Two-electron density-matrix bounds for triplet VBr, (4e, 6o)

The bond length is set to 2.31 Å. H is the Coulomb Hamiltonian of 4 electrons in the 6 natural orbitals of a ³A₂ CASSCF/cc-pVDZ solution, with 27 inner orbitals (14 a₁, 1 a₂, 6 b₁, 6 b₂) kept full. This finite model is defined by its integrals in double precision, and its lower bounds say nothing about the continuum.

Orbitals (C2v labels; main atomic weights):
1 (a₁): σ on V; V 4s 49%, V 3d 44%
2 (a₁), 3 (a₂): V 3dδ
4 (a₁): σ on V; V 3d 50%, V 4s 33%, non-valence 10%
5 (b₁), 6 (b₂): V 3dπ

The determinant Φ with occupations |211000⟩ and unpaired spins up lies at −3515.2372 hartree. E is H's lowest triplet eigenvalue, in millihartree (mEh) from there, and −E will be called the correlation energy. How closely does each positivity condition bound E, and what does it forbid?

Energy bounds are rounded outwards (lower ones down, upper ones up). The gaps and percentages that follow come from the printed numbers, and are rounded down where marked ≥.

⟨H⟩ is linear in the one- and two-electron density matrices (the moments), so its minimum under conditions that every state obeys is a lower bound, here certified in interval arithmetic. The minimizing moments are called the optimum. With annihilators a, occupations n = a†a and their total N, ⟨B†B⟩ ≥ 0 for any linear combination B of monomials aa (D), a†a† (Q) or a†a (G). For aaa (T1) or a†aa (T2), the three-electron terms cancel in ⟨B†B + BB†⟩ ≥ 0. With S_z = S = 1, the sum rules are ⟨X(N↑ − 3)⟩ = ⟨X(N↓ − 1)⟩ = ⟨XS₊⟩ = 0 for X = 1 or a†a. They fix 3 ↑↑, 3 ↑↓ and 0 ↓↓ electron pairs, and 3, 15 and 10 hole pairs. The 276 distinct moments fill blocks of these sizes.
operators | A₁ | A₂ | B₁ | B₂
D, Q, ΔS_z = 0 | 12 | 8 | 8 | 8
D, Q, ΔS_z = ±1 | 3 | 4 | 4 | 4
G, ΔS_z = 0 | 24 | 16 | 16 | 16
G, ΔS_z = ±1 | 12 | 8 | 8 | 8
T1, ΔS_z = ±1/2 | 21 | 23 | 23 | 23
T1, ΔS_z = ±3/2 | 2 | 6 | 6 | 6
T2, ΔS_z = ±1/2 | 81 | 75 | 75 | 75
T2, ΔS_z = ±3/2 | 21 | 23 | 23 | 23

H couples Φ by V = 36 mEh to a function with occupations |111100⟩ that lies Δ = 23 above it, so those two alone reach about Δ/2 − √(V² + Δ²/4) = −26. Full CI (28 ³A₂ functions) gives a state Ψ with the leading weights |211000⟩ 0.422, |111100⟩ 0.285, |011200⟩ 0.198, |200011⟩ 0.050, |100111⟩ 0.026, |000211⟩ 0.018 and occupations 1.255, 0.906, 0.906, 0.745, 0.095, 0.095. With such a weight, Φ may lie well above the Hartree–Fock determinant, which would make relative gaps look smaller. Another triplet lies only about 3.5 mEh higher, so an optimum may resemble a mixture of states more than Ψ. Ψ proves E ≤ −101.9965 and is numerically exact, so a lower bound's gap to that is its own slack. Among cheaper upper bounds, CISD (17 functions) gives −95.9 and CISDT (27 functions) gives −98.3, with excitations counted by orbital occupations.

In the ladder, Pauli caps each spin orbital at one electron. An eigenvalue is the least value of a condition's mean square over B with coefficients of norm 1, and the last column has those below −10⁻⁵ of the next two conditions, at each optimum.
conditions | E ≥ | gap | gap over −E | seconds | eigenvalues
D | −219.2 | 117.2035 | 115% | 0.03 | Q −1.0, G −1.6
D+Pauli | −188.2 | 86.2035 | 85% | 0.03 | Q −0.60, G −1.1
DQ | −125.8 | 23.8035 | 23% | 0.04 | G −0.33, T1 −0.36
DG | −120.05 | 18.0535 | 18% | 0.06 | Q −0.13, T1 −0.17
DQG | −116.15 | 14.1535 | 14% | 0.07 | T1 −0.095, T2 −0.17
DQG+T1 | −106.09 | 4.0935 | 4.0% | 0.1 | T2 −0.054
DQG+T2 | −102.0202 | 0.0237 | 0.023% | 0.7 | T1 −0.00013
DQG+T1+T2 | −102.0195 | 0.0230 | 0.023% | 0.8 | –

The D+Pauli optimum violates Q, for example on orbitals 2, 3 [V 3dδ]. For B = a†₂↑a†₃↑, B†B = (1−n₂↑)(1−n₃↑) = 1 − n₂↑ − n₃↑ + n₂↑n₃↑ has the mean 0.094 in Ψ, but −0.500 in that optimum. In all, Q closes 72% of the D+Pauli gap. Imposing this inequality alone gives E ≥ −183.6, or 7.4% of the gain from Q. All of Q on these 2 orbitals gives E ≥ −183.6, or 7.4% of that gain.

The DQ optimum violates G, for example on orbitals 1, 4 [σ on V]. Take B₁ = a†₁↑a₄↓ and B₂ = a†₁↑a₁↓.
rounded mean of | Ψ | DQ
B₁†B₁ = (1−n₁↑)n₄↓ = n₄↓ − n₁↑n₄↓ | 0.217 | 0.255
B₂†B₂ = (1−n₁↑)n₁↓ = n₁↓ − n₁↑n₁↓ | 0.078 | 0.118
B₁†B₂ = (1 − n₁↑)a†₄↓a₁↓ | −0.130 | −0.236
In the last column the cross term's size exceeds the Cauchy–Schwarz limit √(0.255×0.118) = 0.173. For B = B₁ + B₂, ⟨B†B⟩ = 0.255 + 0.118 − 2×0.236 = −0.099, against 0.035 in Ψ. In all, G closes 41% of the DQ gap. Imposing this 2×2 block alone gives E ≥ −125.1, or 7.3% of the gain from G. All of G on these 2 orbitals gives E ≥ −125.1, or 7.3% of that gain.

The DG optimum violates Q, for example on orbitals 2, 3 [V 3dδ] and 5, 6 [V 3dπ]. Take B₁ = a†₅↑a†₆↑ and B₂ = a†₂↑a†₃↑.
rounded mean of | Ψ | DG
B₁†B₁ = (1−n₅↑)(1−n₆↑) = 1 − n₅↑ − n₆↑ + n₅↑n₆↑ | 0.905 | 0.209
B₂†B₂ = (1−n₂↑)(1−n₃↑) = 1 − n₂↑ − n₃↑ + n₂↑n₃↑ | 0.094 | −0.023
B₁†B₂ = a₆↑a₅↑a†₂↑a†₃↑ = a†₂↑a†₃↑a₆↑a₅↑ | −0.249 | −0.194
The last column's −0.023 for B₂ is already impossible, and the cross term makes it worse. For B = B₁ + B₂, ⟨B†B⟩ = 0.209 − 0.023 − 2×0.194 = −0.202, against 0.501 in Ψ. In all, Q closes 22% of the DG gap. Imposing this 2×2 block alone gives E ≥ −119.54, or 13% of the gain from Q. All of Q on these 4 orbitals gives E ≥ −119.54, or 13% of that gain.

The DQG optimum violates T1, for example on orbitals 2, 3 [V 3dδ] and 5, 6 [V 3dπ]. Take B₁ = a₆↑a₅↑a₃↓ and B₂ = a₃↓a₃↑a₂↑ (braces are anticommutators).
rounded mean of | Ψ | DQG
{B₁†, B₁} = n₃↓n₅↑n₆↑ + (1−n₃↓)(1−n₅↑)(1−n₆↑) = 1 − n₃↓ − n₅↑ − n₆↑ + n₃↓n₅↑ + n₃↓n₆↑ + n₅↑n₆↑ | 0.834 | 0.319
{B₂†, B₂} = n₂↑n₃↑n₃↓ + (1−n₂↑)(1−n₃↑)(1−n₃↓) | 0.094 | −0.005
{B₁†, B₂} = [n₃↓ + (1−n₃↓)]a†₅↑a†₆↑a₃↑a₂↑ = a†₅↑a†₆↑a₃↑a₂↑ | −0.249 | −0.140
The last column's −0.005 for B₂ is already impossible, and the cross term makes it worse. For B = B₁ + 2B₂, ⟨B†B + BB†⟩ = 0.319 − 4×0.005 − 4×0.140 = −0.261, against 0.214 in Ψ. In all, T1 closes 71% of the DQG gap. Imposing this 2×2 block alone gives E ≥ −115.03, or 11% of the gain from T1. All of T1 on these 4 orbitals gives E ≥ −112.36, or 38% of that gain.

The DQG optimum violates T2, for example on orbitals 1 [σ on V], 2, 3 [V 3dδ] and 4 [σ on V]. Take B₁ = a†₄↓a₃↑a₂↑ and B₂ = a†₁↓a₃↑a₂↑.
rounded mean of | Ψ | DQG
{B₁†, B₁} = n₂↑n₃↑(1−n₄↓) + (1−n₂↑)(1−n₃↑)n₄↓ = n₄↓ + n₂↑n₃↑ − n₂↑n₄↓ − n₃↑n₄↓ | 0.520 | 0.190
{B₂†, B₂} = (1−n₁↓)n₂↑n₃↑ + n₁↓(1−n₂↑)(1−n₃↑) | 0.324 | 0.095
{B₁†, B₂} = −[n₂↑n₃↑ − (1−n₂↑)(1−n₃↑)]a†₁↓a₄↓ = (1 − n₂↑ − n₃↑)a†₁↓a₄↓ | 0.263 | 0.179
In the last column the cross term's size exceeds the Cauchy–Schwarz limit √(0.190×0.095) = 0.134. For B = B₁ − B₂, ⟨B†B + BB†⟩ = 0.190 + 0.095 − 2×0.179 = −0.073, against 0.318 in Ψ. In all, T2 closes 99.8% of the DQG gap. Imposing this 2×2 block alone gives E ≥ −115.98, or 1.2% of the gain from T2. All of T2 on these 4 orbitals gives E ≥ −115.85, or 2.1% of that gain.

The DQG+T1 optimum violates T2, for example on orbitals 1 [σ on V], 2 [V 3dδ] and 4 [σ on V]. Take B₁ = a†₂↑a₄↑a₁↑, B₂ = a†₂↓a₄↓a₄↑ and B₃ = a†₂↓a₄↓a₁↑.
rounded mean of | Ψ | DQG+T1
{B₁†, B₁} = n₁↑(1−n₂↑)n₄↑ + (1−n₁↑)n₂↑(1−n₄↑) = n₂↑ − n₁↑n₂↑ + n₁↑n₄↑ − n₂↑n₄↑ | 0.08445 | 0.28528
{B₂†, B₂} = (1−n₂↓)n₄↑n₄↓ + n₂↓(1−n₄↑)(1−n₄↓) | 0.21679 | 0.15811
{B₃†, B₃} = n₁↑(1−n₂↓)n₄↓ + (1−n₁↑)n₂↓(1−n₄↓) | 0.07767 | 0.05814
{B₁†, B₂} = −[n₄↑ + (1−n₄↑)]a†₁↑a†₂↓a₄↓a₂↑ = −a†₁↑a†₂↓a₄↓a₂↑ | 0.11886 | 0.09487
{B₁†, B₃} = −[n₁↑ + (1−n₁↑)]a†₂↓a†₄↑a₄↓a₂↑ = −a†₂↓a†₄↑a₄↓a₂↑ | 0.07087 | 0.06368
{B₂†, B₃} = [(1−n₂↓)n₄↓ − n₂↓(1−n₄↓)]a†₄↑a₁↑ = −(n₂↓ − n₄↓)a†₄↑a₁↑ | 0.12967 | 0.09581
For B = B₁ + 17B₂ − 29B₃, the last column gives ⟨B†B + BB†⟩ = 0.28528 + 289×0.15811 + 841×0.05814 + 34×0.09487 − 58×0.06368 − 986×0.09581 = −0.06171, against 0.13339 in Ψ. In all, T2 closes 99.4% of the DQG+T1 gap. Imposing this 3×3 block alone gains next to nothing. All of T2 on these 3 orbitals gains next to nothing.

The optima's moments, here and above, are uncertified. In this selection, n with no arrow counts both spins, and S is an orbital's spin.
rounded mean of | Ψ | DQG+T1+T2 | DQG+T1 | DQG | DQ
n₁ | 1.255 | 1.252 | 1.052 | 0.996 | 0.967
n₂, n₃ | 0.906 | 0.904 | 0.786 | 0.722 | 0.736
n₄ | 0.745 | 0.742 | 0.658 | 0.634 | 0.721
n₅, n₆ | 0.095 | 0.100 | 0.359 | 0.463 | 0.420
a†₄↑a†₄↓a₁↓a₁↑ | −0.320 | −0.318 | −0.218 | −0.192 | −0.127
S₂·S₃ | 0.226 | 0.225 | 0.152 | 0.093 | 0.069
S₁·S₄ | 0.078 | 0.077 | 0.061 | 0.052 | −0.008

So −102.0195 ≤ E ≤ −101.9965. CISD provably holds at least 95.9/116.15 ≥ 82.5% of the correlation energy by DQG, and 95.9/102.0195 ≥ 94.0% by DQG+T1+T2.